Two qubits with ZZ coupling, and one mode with transverse coupling

With Pauli matrices X, Y, Z and an untruncated oscillator a, in units of a's quantum,
H = Z₁ + Z₂ − 0.5Z₁Z₂ + a†a + (X₁ + 0.5X₂)(a + a†).
Bound the ground energy E from below, by sums of squares and by constraints on the ground state's moments.

Bounds are rounded outwards (lower ones down, upper ones up). Gaps and percentages come from the printed numbers, unless stated otherwise.

H is real and commutes with Z₁Z₂(−1)^(a†a). A Ritz state with up to 16 quanta gives E ≤ −3.06451681, which is S ≈ 0.565 below the uncoupled level at −2.500. Dropping the square A†A with A = X₁ + 0.5X₂ + a leaves −1.25 + Z₁ + Z₂ − X₁X₂ − 0.5Z₁Z₂, so E ≥ −3.9861, a gap of 1.6 S.

Any other squares A†A may be dropped too, if what remains acts on the qubits alone. Letting A combine a, a† and qubit operators of the same symmetry gives −3.1920, closing 86% of that gap. Further terms in A, the best pair first, with the runners-up in brackets:
X₁X₂a and X₁X₂a†: −3.0925, 97% closed (in their place, the pair with Z₁a would reach about −3.1108 and that with Z₁Z₂a −3.1158).
Z₁a and Z₁a†: −3.0782, 99% closed (in their place, the pair with iY₁X₂a would reach about −3.0782 and that with Y₁Y₂a −3.0791).
iX₁Y₂a and iX₁Y₂a†: −3.0722, 99% closed (in their place, the pair with Z₂a would reach about −3.0725 and that with Y₁Y₂a −3.0765).

Pruned and rounded, such a certificate is H = R + Σ Qᵢⱼvᵢ†vⱼ, with Q positive semidefinite and given by its lower triangle:
v = (X₁, iY₁, X₂, iY₂, a, a†, X₁X₂a, X₁X₂a†),
Q = [1.022; −0.608, 0.376; 0.459, −0.274, 0.369; −0.391, 0.243, −0.29, 0.256; 0.515, −0.284, 0.255, −0.21, 0.328; 0.444, −0.284, 0.232, −0.21, 0.19, 0.235; 0.402, −0.236, 0.257, −0.174, 0.185, 0.185, 0.27; −0.389, 0.236, −0.216, 0.174, −0.185, −0.185, −0.19, 0.167].
Expanding reproduces H's terms with oscillators, here up to adjoints:
X₁a: 0.515 + 0.444 + 0.257 − 0.216 = 1
X₂a: 0.402 − 0.389 + 0.255 + 0.232 = 0.5
a†a: 0.328 + 0.235 + 0.27 + 0.167 = 1
iY₁a: 0.284 − 0.284 = 0
iY₂a: 0.21 − 0.21 = 0
X₁Z₂a: 0.174 − 0.174 = 0
Z₁X₂a: 0.236 − 0.236 = 0
a²: 0.19 − 0.19 = 0
X₁X₂a²: −0.185 + 0.185 = 0
X₁X₂a†a: 2·0.185 − 2·0.185 = 0
What remains is R = −2.425 − 0.216Z₁ + 0.42Z₂ − 0.548X₁X₂ − 0.486Y₁Y₂ − 0.5Z₁Z₂, whose lowest eigenvalue gives E ≥ −3.139. This short version closes 92% of the first gap.

Allowing every A that is linear in the oscillator is the same as minimizing ⟨H⟩ over moments of degree 2 with all ⟨A†A⟩ ≥ 0, and gives −3.0703. An eigenstate also has ⟨[H, O]⟩ = 0, which that optimum violates. Of the most violated cases, these four gain most, with shares from unrounded bounds:
[H, X₁Z₂a] = −Z₂ − 0.5iX₁Y₂ − iY₁a − X₁Z₂a + 2iY₁Z₂a − i(X₁Y₂a² + X₁Y₂a†a) has the mean −0.24. Imposed alone, it closes 44% of what is left.
[H, Z₁X₂a] = −0.5Z₁ − iY₁X₂ − iY₂a − Z₁X₂a + 2iZ₁Y₂a − 2i(Y₁X₂a² + Y₁X₂a†a) has the mean −0.25. Imposed alone, it closes 38% of what is left.
[H, X₁X₂a²] = −X₁a − 2X₂a − 2X₁X₂a² + 2i(X₁Y₂a² + Y₁X₂a²) has the mean 0.63. Imposed alone, it closes 37% of what is left.
[H, X₂a] = −0.5 − X₁X₂ − X₂a + 2iY₂a − iZ₁Y₂a has the mean −0.074. Imposed alone, it closes 27% of what is left.
A ground state has ⟨O†[H, O]⟩ ≥ 0 as well, since O cannot lower its energy. One case limits the fourth moment:
O = a²: ⟨2X₁a†²a + X₂a†²a + 2a†²a²⟩ ≤ 0.

In the table O runs over the products whose commutator fits the degree, and ⟨Oᵢ†[H, Oⱼ]⟩ is a positive matrix.
constraints | moments | lower bound | gap/S | time
degree 2: squares | 27 | −3.0703 | 0.010 | 10 ms
and [H, O] | 27 | −3.06467 | 2.7e-4 | 20 ms
and O†[H, O] | 27 | −3.06464 | 2.2e-4 | 30 ms
degree 4: squares alone | 65 | −3.0703 | 0.010 | 30 ms
and O†[H, O] for O = a² | 65 | −3.0664 | 0.0033 | 20 ms
and [H, O] | 65 | −3.064562 | 8.0e-5 | 30 ms
and O†[H, O] | 65 | −3.06451683* | 3.5e-8 | 0.1 s
*Proved, but the solver was too inaccurate to tell whether these constraints give more.
Squares of degree 4 alone gain nothing, as their quartic terms cannot cancel. The solver's residuals are bounded with the ground state's ‖aᵏψ‖ ≤ 1.5ᵏ, which follows from taking those powers for O. Maximizing ⟨H⟩ under the last row's constraints gives E ≤ −3.0645167 with no trial state.

With ⟨H⟩ held below the Ritz bound, the sixth row encloses these moments of the equal mixture of ground states:
moment | first row's optimum (uncertified) | proved
⟨Z₁⟩ | −0.613 | [−0.650, −0.647]
⟨Z₂⟩ | −0.794 | [−0.805, −0.803]
⟨Z₁Z₂⟩ | 0.549 | [0.582, 0.586]
⟨X₁a⟩ | −0.871 | [−0.782, −0.776]
⟨X₂a⟩ | −0.671 | [−0.628, −0.623]
⟨a²⟩ | 1.207 | [1.088, 1.096]
⟨a†a⟩ | 1.024 | [0.859, 0.869]